What spin conditions add to a lower bound

Example 1: phosphine, in 6-31G

Phosphine (H₃P, SMILES P). Its nuclei are fixed at these points, in Å:
P 0 0.128 0
H2 −0.577 −0.64 −1
H3 −0.577 −0.64 1
H4 1.155 −0.64 0
We keep 8 electrons in 14 localized RHF/6-31G orbitals, and freeze 10 core electrons. Filled in Hartree–Fock: 1 = sp(P), 2 = σ(P–H2), 3 = σ(P–H3), 4 = σ(P–H4). Empty: 5 = σ*(P–H2), 6 = σ*(P–H3), 7 = σ*(P–H4). Outer (empty, and beyond the valence shells): 8–11 = s, px, py, pz on P; 12 = s on H2; 13 = s on H3; 14 = s on H4.

H is the Hamiltonian in these orbitals, defined by its integrals rounded to doubles, and E(singlet), E(triplet) and E(quintet) are its lowest energies at those spins, in this finite basis and not the continuum. Energies are in millihartree, measured from the Hartree–Fock energy, rounded to −342.39282 hartree. Hartree–Fock means the solution that our iterations reach, which need not be the lowest. Bounds are proved, rounding errors included, and other numbers are only computed. The bounds are rounded outwards, and the windows between them come from the printed numbers. A solve can stop short of its optimum, usually by under 0.1 millihartree, so two solves of the same program can differ slightly.

A lower bound L comes from a semidefinite program that writes H − L as a sum of squares, plus terms that vanish at this electron number and spin. The P, Q and G conditions supply the squares O†O in which O is a sum of terms a_p a_q (P), of terms a†_p a†_q (Q), or of terms a†_p a_q and a constant (G). The T2′ condition supplies (C + u)†(C + u) + (C + v)(C + v)†, whose three-body parts cancel. Here C is a sum of cubic terms a†_p a_q a_r, and u and v are sums of single annihilators. The T1 condition supplies C†C + CC† with C a sum of terms a_p a_q a_r. The dual program minimizes the energy over one- and two-electron density matrices that give the vanishing terms a zero mean and no allowed square a negative one. No real state need have these relaxed density matrices.

Upper bounds come from selected-CI trial states of up to about a million determinants. For each state we try two or more choices of orbitals and starting point, suggested by a rough solve at its spin with the part of T2′ defined below, and keep the most promising. The number in brackets after each upper bound is the state's second-order perturbation correction, which estimates how far the bound is from the truth, unless the search has missed a lower state. Where a second-order correction has too many terms to sum, we estimate it from a random sample of them. After the rough solve, each solve starts near the trial state's density matrices or from an earlier solution, so a relaxed value that hardly affects the lower bound can stay too close to the trial state's.

The vanishing terms have the form X Y, where Y annihilates the state and X is any one-electron operator or constant. Y = N̂ − N is always available. What else we may use depends on which state of total spin S we choose to describe.
- None of them. We average over a spin multiplet and say nothing of its S. The density matrices are then spin-symmetric, which makes the program small, but the bound holds for all spins at once.
- Singlet. We also use Y = S₊, S₋ and S_z, at no extra cost.
- S_z. We take a state with S_z = S and use Y = N̂↑ − N↑ and N̂↓ − N↓. That takes about three times as many variables, and the bound holds for every spin from S up.
- Mean of S². We average over the multiplet, and use Y = Ŝ² − S(S + 1) with a constant X, which keeps the program small.
- Highest weight. We take the state with S_z = S, and use Y = S₊ as well.
Below, T2′ means its doublet part, in which C has spin ½, for a singlet or an average, and otherwise its terms that change S_z by ½. All cubic conditions means T1 and the whole of T2′. Where the relaxed occupations differ greatly from the trial state's, either the search for a trial state has missed a lower state, or the conditions don't fix the occupations, as often happens when several states have similar energies.

To gauge the correlation, we look at some of the strongest pair excitations, which move both electrons of a filled orbital i to an empty one a. Each couples to Hartree–Fock by K = (ia|ia) and lies Δ above it, so mixing in that one alone changes the energy by Δ/2 − √(Δ²/4 + K²).
Pair excitations: σ(P–H4) → σ*(P–H4) has K = 134 and Δ = 1305, which give −13.6; σ(P–H2) → outer s(H2) has K = 76 and Δ = 2539, which give −2.3; sp(P) → outer py(P) has K = 47 and Δ = 1388, which give −1.6.

The singlet, with S(S + 1) = 0, has E(singlet) ≤ −84.00 (−0.01).
spin condition | squares | relaxed ⟨Ŝ²⟩ | E(singlet) ≥ | window
none | P, Q and G | 0.01 | −102.45 | 18.45
none | with T2′ | 0.00 | −84.32 | 0.32
none | with all cubic conditions | 0.00 | −84.32 | 0.32
singlet | P, Q and G | 0.00 | −102.08 | 18.08
singlet | with T2′ | 0.00 | −84.32 | 0.32
Some orbitals' occupations, with the singlet condition:
orbital | trial state | relaxed, with P, Q and G | relaxed, with T2′
sp(P) | 1.97 | 1.96 | 1.97
σ*(P–H2) | 0.03 | 0.04 | 0.03
σ*(P–H3) | 0.03 | 0.04 | 0.03
σ*(P–H4) | 0.03 | 0.04 | 0.03

The triplet, with S(S + 1) = 2, has E(triplet) ≤ 161.89 (0.00).
spin condition | squares | relaxed ⟨Ŝ²⟩ | E(triplet) ≥ | window
S_z | P, Q and G | 2.02 | 136.37 | 25.52
S_z | with T2′ | 2.01 | 160.48 | 1.41
mean of S² | P, Q and G | 2.00 | 22.87 | 139.02
mean of S² | with T2′ | 2.00 | 60.13 | 101.76
mean of S² | with all cubic conditions | 2.00 | 60.72 | 101.17
highest weight | P, Q and G | 2.00 | 137.18 | 24.71
highest weight | with T2′ | 2.00 | 160.65 | 1.24
Some orbitals' occupations and spin densities n↑ − n↓, with the highest-weight condition:
orbital | trial state | relaxed, with P, Q and G | relaxed, with T2′
sp(P) | 1.15, 0.83 | 1.17, 0.80 | 1.15, 0.83
σ(P–H2) | 1.93, 0.04 | 1.90, 0.07 | 1.91, 0.06
σ(P–H4) | 1.89, 0.10 | 1.90, 0.07 | 1.92, 0.06
σ*(P–H2) | 0.17, 0.14 | 0.32, 0.28 | 0.32, 0.29
σ*(P–H3) | 0.17, 0.15 | 0.32, 0.28 | 0.32, 0.29
σ*(P–H4) | 0.59, 0.56 | 0.32, 0.28 | 0.30, 0.27

The quintet, with S(S + 1) = 6, has E(quintet) ≤ 476.25 (0.00).
spin condition | squares | relaxed ⟨Ŝ²⟩ | E(quintet) ≥ | window
S_z | P, Q and G | 6.02 | 456.44 | 19.81
S_z | with T2′ | 6.01 | 475.00 | 1.25
mean of S² | P, Q and G | 6.00 | 326.91 | 149.34
mean of S² | with T2′ | 6.00 | 361.12 | 115.13
mean of S² | with all cubic conditions | 6.00 | 361.80 | 114.45
highest weight | P, Q and G | 6.00 | 457.03 | 19.22
highest weight | with T2′ | 6.00 | 475.08 | 1.17
Some orbitals' occupations and spin densities n↑ − n↓, with the highest-weight condition:
orbital | trial state | relaxed, with P, Q and G | relaxed, with T2′
sp(P) | 1.11, 0.87 | 1.12, 0.86 | 1.12, 0.87
σ(P–H2) | 1.85, 0.12 | 1.60, 0.38 | 1.63, 0.35
σ(P–H3) | 1.65, 0.33 | 1.60, 0.38 | 1.62, 0.36
σ(P–H4) | 1.31, 0.67 | 1.59, 0.38 | 1.56, 0.42
σ*(P–H2) | 0.49, 0.46 | 0.60, 0.58 | 0.59, 0.58
σ*(P–H3) | 0.59, 0.57 | 0.60, 0.58 | 0.60, 0.58
σ*(P–H4) | 0.75, 0.74 | 0.61, 0.59 | 0.63, 0.62
outer pz(P) | 0.06, 0.06 | 0.06, 0.05 | 0.05, 0.05

The best bounds in each spin's table give 244.65 ≤ E(triplet) − E(singlet) ≤ 246.21 and 313.19 ≤ E(quintet) − E(triplet) ≤ 315.60. So the singlet is the lowest of these. The triplet's bound with the S_z condition, 160.48, covers every higher spin too, so the ground state of H is a singlet.

Example 2: diphosphene with its H3–P1–P2–H4 dihedral at 160°, in 6-31G

The definitions and methods carry over from above, with every symbol now referring to this example.

Diphosphene (H₂P₂, SMILES P=P, with its heavy atoms numbered from the left), turned about its P1–P2 bond so that the dihedral H3–P1–P2–H4 is 160° (from 180°). Its nuclei are fixed at these points, in Å:
P1 0.105 −1.002 −0.015
P2 −0.105 1.002 −0.015
H3 −1.252 −1.263 0.228
H4 1.252 1.263 0.228
We keep 12 electrons in 20 localized RHF/6-31G orbitals, and freeze 20 core electrons. Filled in Hartree–Fock: 1 = sp(P1), 2 = σ(P1–P2), 3 = π(P1–P2), 4 = σ(P1–H3), 5 = sp(P2), 6 = σ(P2–H4). Empty: 7 = σ*(P1–P2), 8 = π*(P1–P2), 9 = σ*(P1–H3), 10 = σ*(P2–H4). Outer (empty, and beyond the valence shells): 11–14 = s, px, py, pz on P1; 15–18 = s, px, py, pz on P2; 19 = s on H3; 20 = s on H4.

Energies are in millihartree, measured from the Hartree–Fock energy, rounded to −682.47533 hartree.

Pair excitations: π(P1–P2) → π*(P1–P2) has K = 103 and Δ = 321, which give −30.2; σ(P2–H4) → σ*(P2–H4) has K = 134 and Δ = 1287, which give −13.8; σ(P1–P2) → σ*(P1–P2) has K = 90 and Δ = 1310, which give −6.2.

The singlet, with S(S + 1) = 0, has E(singlet) ≤ −152.21 (−0.22).
spin condition | squares | relaxed ⟨Ŝ²⟩ | E(singlet) ≥ | window
none | P, Q and G | 0.06 | −200.44 | 48.23
none | with T2′ | 0.01 | −154.00 | 1.79
none | with all cubic conditions | 0.01 | −154.00 | 1.79
singlet | P, Q and G | 0.00 | −199.67 | 47.46
singlet | with T2′ | 0.00 | −153.98 | 1.77
Some orbitals' occupations, with the singlet condition:
orbital | trial state | relaxed, with P, Q and G | relaxed, with T2′
sp(P1) | 1.97 | 1.94 | 1.97
π(P1–P2) | 1.87 | 1.84 | 1.86
sp(P2) | 1.97 | 1.94 | 1.97
π*(P1–P2) | 0.13 | 0.18 | 0.14

The triplet, with S(S + 1) = 2, has E(triplet) ≤ −77.60 (−0.57).
spin condition | squares | relaxed ⟨Ŝ²⟩ | E(triplet) ≥ | window
S_z | P, Q and G | 2.03 | −124.48 | 46.88
S_z | with T2′ | 2.01 | −79.55 | 1.95
mean of S² | P, Q and G | 2.00 | −157.89 | 80.29
mean of S² | with T2′ | 2.00 | −96.05 | 18.45
mean of S² | with all cubic conditions | 2.00 | −92.97 | 15.37
highest weight | P, Q and G | 2.00 | −123.66 | 46.06
highest weight | with T2′ | 2.00 | −79.47 | 1.87
Some orbitals' occupations and spin densities n↑ − n↓, with the highest-weight condition:
orbital | trial state | relaxed, with P, Q and G | relaxed, with T2′
sp(P1) | 1.76, 0.22 | 1.72, 0.24 | 1.75, 0.22
σ(P1–P2) | 1.88, 0.09 | 1.86, 0.10 | 1.88, 0.09
π(P1–P2) | 1.56, 0.42 | 1.60, 0.37 | 1.57, 0.41
σ(P1–H3) | 1.94, 0.03 | 1.93, 0.03 | 1.94, 0.03
sp(P2) | 1.76, 0.22 | 1.72, 0.24 | 1.75, 0.22
π*(P1–P2) | 0.99, 0.96 | 0.98, 0.92 | 0.99, 0.95

The quintet, with S(S + 1) = 6, has E(quintet) ≤ 130.74 (−0.34).
spin condition | squares | relaxed ⟨Ŝ²⟩ | E(quintet) ≥ | window
S_z | P, Q and G | 6.02 | 90.52 | 40.22
S_z | with T2′ | 6.01 | 129.14 | 1.60
mean of S² | P, Q and G | 6.00 | −5.13 | 135.87
mean of S² | with T2′ | 6.00 | 67.17 | 63.57
mean of S² | with all cubic conditions | 6.00 | 71.54 | 59.20
highest weight | P, Q and G | 6.00 | 90.95 | 39.79
highest weight | with T2′ | 6.00 | 129.20 | 1.54
Some orbitals' occupations and spin densities n↑ − n↓, with the highest-weight condition:
orbital | trial state | relaxed, with P, Q and G | relaxed, with T2′
sp(P1) | 1.60, 0.39 | 1.58, 0.39 | 1.59, 0.39
σ(P1–P2) | 1.77, 0.21 | 1.78, 0.20 | 1.77, 0.21
π(P1–P2) | 1.01, 0.97 | 1.04, 0.94 | 1.01, 0.97
sp(P2) | 1.60, 0.38 | 1.58, 0.39 | 1.60, 0.38
σ*(P1–P2) | 0.82, 0.79 | 0.69, 0.66 | 0.81, 0.78
π*(P1–P2) | 0.99, 0.98 | 0.98, 0.96 | 0.98, 0.97
σ*(P1–H3) | 0.08, 0.05 | 0.14, 0.11 | 0.09, 0.06
σ*(P2–H4) | 0.08, 0.05 | 0.14, 0.11 | 0.08, 0.05

The best bounds in each spin's table give 72.74 ≤ E(triplet) − E(singlet) ≤ 76.38 and 206.80 ≤ E(quintet) − E(triplet) ≤ 210.21. So the singlet is the lowest of these. The triplet's bound with the S_z condition, −79.55, covers every higher spin too, so the ground state of H is a singlet.

Example 3: phosphine borane with its P–H6, P–H7 and P–H8 bonds stretched to 1.85 Å, in 6-31G*

The definitions and methods carry over from above, with every symbol now referring to this example.

Phosphine borane (BH₆P, SMILES [BH3-][PH3+]), with its P–H6, P–H7 and P–H8 bonds stretched from 1.39 to 1.85 Å. Its nuclei are fixed at these points, in Å:
B 0 1.394 0
P 0 −0.512 0
H3 −0.576 1.696 −0.998
H4 −0.576 1.696 0.998
H5 1.152 1.696 0
H6 0.796 −1.456 −1.378
H7 0.796 −1.456 1.378
H8 −1.591 −1.456 0
We keep 14 electrons in 38 localized RHF/6-31G* orbitals, and freeze 12 core electrons. Filled in Hartree–Fock: 1 = σ(B–P), 2 = σ(B–H3), 3 = σ(B–H4), 4 = σ(B–H5), 5 = σ(P–H6), 6 = σ(P–H7), 7 = σ(P–H8). Empty: 8 = σ*(B–P), 9 = σ*(B–H3), 10 = σ*(B–H4), 11 = σ*(B–H5), 12 = σ*(P–H6), 13 = σ*(P–H7), 14 = σ*(P–H8). Outer (empty, and beyond the valence shells): 15–23 = s, px, py, pz, dxy, dyz, dz², dxz, dx²−y² on B; 24–32 = s, px, py, pz, dxy, dyz, dz², dxz, dx²−y² on P; 33 = s on H3; 34 = s on H4; 35 = s on H5; 36 = s on H6; 37 = s on H7; 38 = s on H8.

Energies are in millihartree, measured from the Hartree–Fock energy, rounded to −368.69146 hartree.

Pair excitations: σ(P–H6) → σ*(P–H6) has K = 133 and Δ = 738, which give −23.2; σ(B–H3) → σ*(B–H3) has K = 135 and Δ = 1583, which give −11.4; σ(B–P) → σ*(B–P) has K = 64 and Δ = 1793, which give −2.3.

The singlet, with S(S + 1) = 0, has E(singlet) ≤ −276.59 (−8.4).
spin condition | squares | relaxed ⟨Ŝ²⟩ | E(singlet) ≥ | window
none | P, Q and G | 0.03 | −370.12 | 93.53
none | with T2′ | 0.00 | −289.53 | 12.94
none | with all cubic conditions | 0.00 | −289.53 | 12.94
singlet | P, Q and G | 0.00 | −369.84 | 93.25
singlet | with T2′ | 0.00 | −289.53 | 12.94
Some orbitals' occupations, with the singlet condition:
orbital | trial state | relaxed, with P, Q and G | relaxed, with T2′
σ(P–H6) | 1.92 | 1.89 | 1.91
σ(P–H7) | 1.92 | 1.89 | 1.91
σ(P–H8) | 1.92 | 1.89 | 1.91
σ*(P–H6) | 0.08 | 0.11 | 0.09

The triplet, with S(S + 1) = 2, has E(triplet) ≤ −100.90 (−10.9).
spin condition | squares | relaxed ⟨Ŝ²⟩ | E(triplet) ≥ | window
S_z | P, Q and G | 2.02 | −231.25 | 130.35
S_z | with T2′ | 2.08 | −128.89 | 27.99
mean of S² | P, Q and G | 2.00 | −341.26 | 240.36
mean of S² | with T2′ | 2.00 | −241.21 | 140.31
mean of S² | with all cubic conditions | 2.00 | −239.08 | 138.18
highest weight | P, Q and G | 2.00 | −231.06 | 130.16
highest weight | with T2′ | 2.00 | −128.46 | 27.56
Some orbitals' occupations and spin densities n↑ − n↓, with the highest-weight condition:
orbital | trial state | relaxed, with P, Q and G | relaxed, with T2′
σ(P–H6) | 1.91, 0.01 | 1.68, 0.24 | 1.66, 0.27
σ(P–H7) | 1.14, 0.84 | 1.68, 0.24 | 1.65, 0.27
σ(P–H8) | 1.91, 0.01 | 1.68, 0.24 | 1.66, 0.26
σ*(P–H6) | 0.09, 0.01 | 0.37, 0.28 | 0.37, 0.30
σ*(P–H7) | 0.92, 0.90 | 0.37, 0.28 | 0.38, 0.30
σ*(P–H8) | 0.09, 0.01 | 0.37, 0.28 | 0.37, 0.30

The quintet, with S(S + 1) = 6, has E(quintet) ≤ 61.55 (−12.3).
spin condition | squares | relaxed ⟨Ŝ²⟩ | E(quintet) ≥ | window
S_z | P, Q and G | 6.02 | −64.14 | 125.69
S_z | with T2′ | 6.07 | 31.15 | 30.40
mean of S² | P, Q and G | 6.00 | −234.76 | 296.31
mean of S² | with T2′ | 6.00 | −104.96 | 166.51
mean of S² | with all cubic conditions | 6.00 | −99.86 | 161.41
highest weight | P, Q and G | 6.00 | −63.94 | 125.49
highest weight | with T2′ | 6.00 | 31.50 | 30.05
Some orbitals' occupations and spin densities n↑ − n↓, with the highest-weight condition:
orbital | trial state | relaxed, with P, Q and G | relaxed, with T2′
σ(B–H3) | 1.89, 0.08 | 1.83, 0.12 | 1.88, 0.08
σ(B–H4) | 1.89, 0.08 | 1.83, 0.12 | 1.88, 0.08
σ(P–H6) | 1.12, 0.86 | 1.43, 0.52 | 1.39, 0.56
σ(P–H7) | 1.12, 0.86 | 1.43, 0.52 | 1.39, 0.56
σ(P–H8) | 1.90, 0.01 | 1.43, 0.51 | 1.41, 0.54
σ*(P–H6) | 0.93, 0.91 | 0.64, 0.58 | 0.66, 0.61
σ*(P–H7) | 0.93, 0.91 | 0.64, 0.58 | 0.66, 0.61
σ*(P–H8) | 0.09, 0.01 | 0.63, 0.57 | 0.64, 0.59

The best bounds in each spin's table give 148.13 ≤ E(triplet) − E(singlet) ≤ 188.63 and 132.40 ≤ E(quintet) − E(triplet) ≤ 190.01. So the singlet is the lowest of these. The triplet's bound with the S_z condition, −128.89, covers every higher spin too, so the ground state of H is a singlet.

Example 4: the formamidinium ion, in 6-31G

The definitions and methods carry over from above, with every symbol now referring to this example.

The formamidinium ion (CH₅N₂⁺, SMILES NC=[NH2+], with its heavy atoms numbered from the left). Its nuclei are fixed at these points, in Å:
N1 0 −1.153 0.174
C 0 0 −0.432
N3 0 1.153 0.174
H4 0 −1.225 1.185
H5 0 −2.02 −0.346
H6 0 0 −1.519
H7 0 2.02 −0.346
H8 0 1.225 1.185
We keep 18 electrons in 34 localized RHF/6-31G orbitals, and freeze 6 core electrons. Filled in Hartree–Fock: 1 = σ(N1–C), 2 = πx(N1–C), 3 = σ(N1–H4), 4 = σ(N1–H5), 5 = σ(C–N3), 6 = πx(C–N3), 7 = σ(C–H6), 8 = σ(N3–H7), 9 = σ(N3–H8). Empty: 10 = σ*(N1–C), 11 = πx*(N1–C–N3), 12 = σ*(N1–H4), 13 = σ*(N1–H5), 14 = σ*(C–N3), 15 = σ*(C–H6), 16 = σ*(N3–H7), 17 = σ*(N3–H8). Outer (empty, and beyond the valence shells): 18–21 = s, px, py, pz on N1; 22–25 = s, px, py, pz on C; 26–29 = s, px, py, pz on N3; 30 = s on H4; 31 = s on H5; 32 = s on H6; 33 = s on H7; 34 = s on H8.

Energies are in millihartree, measured from the Hartree–Fock energy, rounded to −149.40950 hartree.

Pair excitations: σ(N1–H4) → σ*(N1–H4) has K = 169 and Δ = 1935, which give −14.6; σ(N1–H5) → σ*(N1–H5) has K = 167 and Δ = 1936, which give −14.3; σ(C–H6) → σ*(C–H6) has K = 160 and Δ = 1801, which give −14.1.

The singlet, with S(S + 1) = 0, has E(singlet) ≤ −326.61 (−5.3).
spin condition | squares | relaxed ⟨Ŝ²⟩ | E(singlet) ≥ | window
none | P, Q and G | 0.02 | −433.80 | 107.19
none | with T2′ | 0.00 | −334.33 | 7.72
none | with all cubic conditions | 0.00 | −334.33 | 7.72
singlet | P, Q and G | 0.00 | −433.37 | 106.76
singlet | with T2′ | 0.00 | −334.33 | 7.72
Some orbitals' occupations, with the singlet condition:
orbital | trial state | relaxed, with P, Q and G | relaxed, with T2′
πx(N1–C) | 1.95 | 1.91 | 1.95
πx(C–N3) | 1.95 | 1.91 | 1.95
σ(C–H6) | 1.97 | 1.96 | 1.97
πx*(N1–C–N3) | 0.07 | 0.11 | 0.08

The triplet, with S(S + 1) = 2, has E(triplet) ≤ −119.47 (−6.9).
spin condition | squares | relaxed ⟨Ŝ²⟩ | E(triplet) ≥ | window
S_z | P, Q and G | 2.02 | −230.07 | 110.60
S_z | with T2′ | 2.01 | −129.65 | 10.18
mean of S² | P, Q and G | 2.00 | −371.11 | 251.64
mean of S² | with T2′ | 2.00 | −236.86 | 117.39
mean of S² | with all cubic conditions | 2.00 | −235.22 | 115.75
highest weight | P, Q and G | 2.00 | −229.09 | 109.62
highest weight | with T2′ | 2.00 | −129.58 | 10.11
Some orbitals' occupations and spin densities n↑ − n↓, with the highest-weight condition:
orbital | trial state | relaxed, with P, Q and G | relaxed, with T2′
πx(N1–C) | 1.48, 0.49 | 1.47, 0.49 | 1.48, 0.50
πx(C–N3) | 1.48, 0.49 | 1.47, 0.49 | 1.48, 0.49
σ(C–H6) | 1.97, 0.00 | 1.95, 0.01 | 1.96, 0.00
πx*(N1–C–N3) | 0.97, 0.95 | 0.91, 0.86 | 0.97, 0.94
σ*(N1–H4) | 0.02, 0.00 | 0.04, 0.01 | 0.02, 0.00
σ*(N3–H8) | 0.02, 0.00 | 0.04, 0.01 | 0.02, 0.00

The quintet, with S(S + 1) = 6, has E(quintet) ≤ 266.28 (−16.5).
spin condition | squares | relaxed ⟨Ŝ²⟩ | E(quintet) ≥ | window
S_z | P, Q and G | 6.02 | 141.98 | 124.30
S_z | with T2′ | 6.01 | 247.50 | 18.78
mean of S² | P, Q and G | 6.00 | −176.71 | 442.99
mean of S² | with T2′ | 6.00 | 3.78 | 262.50
mean of S² | with all cubic conditions | 6.00 | 6.34 | 259.94
highest weight | P, Q and G | 6.00 | 142.44 | 123.84
highest weight | with T2′ | 6.00 | 247.54 | 18.74
Some orbitals' occupations and spin densities n↑ − n↓, with the highest-weight condition:
orbital | trial state | relaxed, with P, Q and G | relaxed, with T2′
πx(N1–C) | 0.99, 0.98 | 1.07, 0.90 | 1.00, 0.97
πx(C–N3) | 0.99, 0.98 | 1.07, 0.90 | 1.00, 0.97
σ(C–H6) | 1.97, 0.00 | 1.88, 0.09 | 1.96, 0.01
πx*(N1–C–N3) | 0.97, 0.97 | 0.96, 0.94 | 0.97, 0.96
σ*(N1–H4) | 0.22, 0.21 | 0.22, 0.19 | 0.23, 0.21
σ*(N1–H5) | 0.17, 0.15 | 0.19, 0.16 | 0.19, 0.16
σ*(N3–H7) | 0.18, 0.16 | 0.19, 0.17 | 0.19, 0.16
σ*(N3–H8) | 0.24, 0.22 | 0.22, 0.19 | 0.23, 0.21

The best bounds in each spin's table give 197.03 ≤ E(triplet) − E(singlet) ≤ 214.86 and 367.01 ≤ E(quintet) − E(triplet) ≤ 395.86. So the singlet is the lowest of these. The triplet's bound with the S_z condition, −129.65, covers every higher spin too, so the ground state of H is a singlet.

Example 5: H₈⁻ as a square antiprism with edges of 1.50 Å, in 6-31G*

The definitions and methods carry over from above, with every symbol now referring to this example.

H₈⁻, as a square antiprism (5 to 8 above 1 to 4) with edges of 1.50 Å. Its nuclei are fixed at these points, in Å:
H1 0.98 −0.406 −0.631
H2 0.406 0.98 −0.631
H3 −0.98 0.406 −0.631
H4 −0.406 −0.98 −0.631
H5 0.98 0.406 0.631
H6 −0.406 0.98 0.631
H7 −0.98 −0.406 0.631
H8 0.406 −0.98 0.631
We keep all 9 electrons in 16 localized ROHF/6-31G* orbitals of the quartet. Filled in Hartree–Fock: 1 = σ(H1–H4–H8), 2 = σ(H2–H5–H6), 3 = σ(H3–H4–H7). Half filled: 4 = s(H1) + s(H2) − s(H5), 5 = s(H2) + s(H3) − s(H6), 6 = s(H4) − s(H7) − s(H8). Empty: 7 = s(H1) − s(H2) + s(H3) − s(H4), 8 = s(H5) − s(H6) + s(H7) − s(H8). Outer (empty, and beyond the valence shells): 9 = s on H1; 10 = s on H2; 11 = s on H3; 12 = s on H4; 13 = s on H5; 14 = s on H6; 15 = s on H7; 16 = s on H8.

H is the Hamiltonian in these orbitals, defined by its integrals rounded to doubles, and E(doublet), E(quartet) and E(sextet) are its lowest energies at those spins, in this finite basis and not the continuum. Energies are in millihartree, measured from the Hartree–Fock energy, rounded to −3.85748 hartree.

Pair excitation: σ(H1–H4–H8) → s(H5) − s(H6) + s(H7) − s(H8) has K = 55 and Δ = 1139, which give −2.6.

The doublet, with S(S + 1) = 0.75, has E(doublet) ≤ −271.28 (−0.01).
spin condition | squares | relaxed ⟨Ŝ²⟩ | E(doublet) ≥ | window
S_z | P, Q and G | 0.79 | −335.13 | 63.85
S_z | with T2′ | 0.80 | −279.41 | 8.13
mean of S² | P, Q and G | 0.75 | −348.12 | 76.84
mean of S² | with T2′ | 0.75 | −282.94 | 11.66
mean of S² | with all cubic conditions | 0.75 | −282.93 | 11.65
highest weight | P, Q and G | 0.75 | −334.95 | 63.67
highest weight | with T2′ | 0.75 | −279.06 | 7.78
Some orbitals' occupations and spin densities n↑ − n↓, with the highest-weight condition:
orbital | trial state | relaxed, with P, Q and G | relaxed, with T2′
s(H1) + s(H2) − s(H5) | 1.12, 0.43 | 0.97, 0.27 | 0.98, 0.28
s(H2) + s(H3) − s(H6) | 0.73, 0.01 | 0.97, 0.27 | 1.00, 0.30
s(H4) − s(H7) − s(H8) | 1.13, 0.45 | 0.97, 0.27 | 0.98, 0.28
s(H1) − s(H2) + s(H3) − s(H4) | 0.13, 0.02 | 0.19, 0.05 | 0.15, 0.03
s(H5) − s(H6) + s(H7) − s(H8) | 0.13, 0.02 | 0.19, 0.05 | 0.15, 0.03

The quartet, with S(S + 1) = 3.75, has E(quartet) ≤ −161.48 (0.00).
spin condition | squares | relaxed ⟨Ŝ²⟩ | E(quartet) ≥ | window
none | P, Q and G | 0.57 | −348.58 | 187.10
none | with T2′ | 0.64 | −283.02 | 121.54
none | with all cubic conditions | 0.68 | −282.80 | 121.32
S_z | P, Q and G | 3.77 | −205.27 | 43.79
S_z | with T2′ | 3.77 | −167.31 | 5.83
mean of S² | P, Q and G | 3.75 | −282.14 | 120.66
mean of S² | with T2′ | 3.75 | −222.92 | 61.44
mean of S² | with all cubic conditions | 3.75 | −218.07 | 56.59
highest weight | P, Q and G | 3.75 | −205.11 | 43.63
highest weight | with T2′ | 3.75 | −167.20 | 5.72
Some orbitals' occupations and spin densities n↑ − n↓, with the highest-weight condition:
orbital | trial state | relaxed, with P, Q and G | relaxed, with T2′
σ(H1–H4–H8) | 1.84, 0.11 | 1.80, 0.14 | 1.83, 0.12
σ(H2–H5–H6) | 1.84, 0.11 | 1.80, 0.14 | 1.83, 0.12
s(H1) + s(H2) − s(H5) | 0.95, 0.74 | 0.94, 0.67 | 0.95, 0.72
s(H2) + s(H3) − s(H6) | 0.95, 0.74 | 0.94, 0.67 | 0.95, 0.72
s(H4) − s(H7) − s(H8) | 0.95, 0.74 | 0.94, 0.67 | 0.95, 0.72
s(H1) − s(H2) + s(H3) − s(H4) | 0.28, 0.20 | 0.34, 0.25 | 0.30, 0.22
s(H5) − s(H6) + s(H7) − s(H8) | 0.28, 0.20 | 0.34, 0.25 | 0.30, 0.22

The sextet, with S(S + 1) = 8.75, has E(sextet) ≤ 3.39 (−0.01).
spin condition | squares | relaxed ⟨Ŝ²⟩ | E(sextet) ≥ | window
S_z | P, Q and G | 8.76 | −21.78 | 25.17
S_z | with T2′ | 8.76 | −2.90 | 6.29
mean of S² | P, Q and G | 8.75 | −128.00 | 131.39
mean of S² | with T2′ | 8.75 | −84.19 | 87.58
mean of S² | with all cubic conditions | 8.75 | −79.88 | 83.27
highest weight | P, Q and G | 8.75 | −21.40 | 24.79
highest weight | with T2′ | 8.75 | −2.81 | 6.20
Some orbitals' occupations and spin densities n↑ − n↓, with the highest-weight condition:
orbital | trial state | relaxed, with P, Q and G | relaxed, with T2′
σ(H1–H4–H8) | 1.57, 0.41 | 1.56, 0.40 | 1.56, 0.40
σ(H2–H5–H6) | 1.56, 0.41 | 1.56, 0.40 | 1.56, 0.40
σ(H3–H4–H7) | 1.55, 0.41 | 1.56, 0.40 | 1.56, 0.40
s(H1) + s(H2) − s(H5) | 1.04, 0.90 | 0.98, 0.85 | 0.98, 0.85
s(H2) + s(H3) − s(H6) | 0.97, 0.82 | 0.98, 0.85 | 0.98, 0.85
s(H4) − s(H7) − s(H8) | 1.00, 0.86 | 0.98, 0.85 | 0.98, 0.85
s(H1) − s(H2) + s(H3) − s(H4) | 0.59, 0.54 | 0.62, 0.56 | 0.62, 0.57
s(H5) − s(H6) + s(H7) − s(H8) | 0.59, 0.54 | 0.62, 0.56 | 0.62, 0.57
outer s(H1) | 0.01, 0.01 | 0.02, 0.02 | 0.02, 0.01

The best bounds in each spin's table give 104.08 ≤ E(quartet) − E(doublet) ≤ 117.58 and 158.67 ≤ E(sextet) − E(quartet) ≤ 170.59. So the doublet is the lowest of these. The quartet's bound with the S_z condition, −167.31, covers every higher spin too, so the ground state of H is a doublet.